Quantum Max Cut on a graph with 7 vertices and 10 edges

On 7 qubits, hᵢⱼ = (1 − SWAPᵢⱼ)/2 projects on a singlet. Bound the top eigenvalue λ of Σ hᵢⱼ over the 10 edges 1–2, 2–3, 2–5, 2–6, 3–4, 4–5, 4–6, 5–6, 5–7, 6–7.

Bounds are rounded outwards (lower ones down, upper ones up). Percentages come from the printed bounds, and the share of λ that the matching achieves is rounded down.

Any state's score bounds λ from below. A maximum cut, {1,3,5,6} | {2,4,7}, misses 5–6, and scores 9/2 as a product state. Singlets on the matching 2–6, 3–4, 5–7 leave 1/4 on the other edges, and score 3 + 7/4 = 4.75.

From above, a star of d edges has Σh ≤ (d+1)/2, so the positive parts of 2⟨h⟩ − 1 form a fractional matching. Its dual, yᵢ + yⱼ ≥ 1 with y = 1 on {2} and 1/2 on {3…7} (0 elsewhere), gives λ ≤ (10 + 3.5)/2 = 6.75.

Squares of Hermitian operators are nonnegative, and expand by h² = h and {hᵢⱼ, hᵢₖ} = (hᵢⱼ + hᵢₖ − hⱼₖ)/2.
  (5 − 2(h₁₂ + h₂₃ + h₂₅ + h₂₆))² = 25 − 10(h₁₂ + h₂₃ + h₂₅ + h₂₆) − 2(h₁₃ + h₁₅ + h₁₆ + h₃₅ + h₃₆ + h₅₆), weight 3
  (2 − (h₃₄ + h₄₅ + h₄₆))² = 4 − 2(h₃₄ + h₄₅ + h₄₆) − 0.5(h₃₅ + h₃₆ + h₅₆), weight 15
  (3 − 2(h₅₆ + h₅₇ + h₆₇))² = 9 − 6(h₅₆ + h₅₇ + h₆₇), weight 5
The weighted sum is ≥ 0, with constant 3×25 + 15×4 + 5×9 = 180. Dropping non-edges, each coefficient of −h should reach 30:
  1–2: 3×10 = 30
  2–3: 3×10 = 30
  2–5, 2–6: 3×10 = 30
  3–4: 15×2 = 30
  4–5, 4–6: 15×2 = 30
  5–6: 3×2 + 15×0.5 + 5×6 = 43.5
  5–7, 6–7: 5×6 = 30
So λ ≤ 180/30 = 6.

Diagonalization certifies 5.84546 ≤ λ ≤ 5.84547. Measured from the lower end, the stars are 15% off and these squares 2.6%. At level k of a hierarchy, a semidefinite program finds the best sum of squares of degree-k polynomials in Paulis or swaps:
  Pauli level 1 (16 moments): λ ≤ 8.5001, 45% off
  swap level 1 (81 moments): λ ≤ 5.8530, 0.13% off
  Pauli level 2 (81 moments): λ ≤ 5.8467, 0.021% off
  swap level 2 (141 moments, 0.5 s): λ ≤ 5.84547, <0.001% off

Uncertified ⟨h⟩ at swap level 1 (in brackets, the top eigenstate), for one edge of each symmetry class: 0.63 (0.62) on 1–2, 0.65 (0.65) on 2–3, 0.58 (0.58) on 2–5, 0.70 (0.71) on 3–4, 0.63 (0.63) on 4–5, 0.01 (0.00) on 5–6, 0.72 (0.72) on 5–7.

Total spin 7/2 scores 0. For each lower total spin S, the top eigenvalue, and its bound from swap level 1 with ⟨hS²⟩ = S(S+1)⟨h⟩ imposed:
  S = 5/2, irrep [6,1], dimension 7 − 1 = 6: x/2 ≈ 2.962, where x⁴ − 12x³ + 46x² − 64x + 28 = 0; bound 2.962
  S = 3/2, irrep [5,2], dimension 21 − 7 = 14: 4.888; bound 4.897
  S = 1/2, irrep [4,3], dimension 35 − 21 = 14: 5.845; bound 5.851
Only S = 1/2 has a bound reaching λ.

By the printed squares alone, the matching achieves 4.75/6 ≥ 79.1% of λ.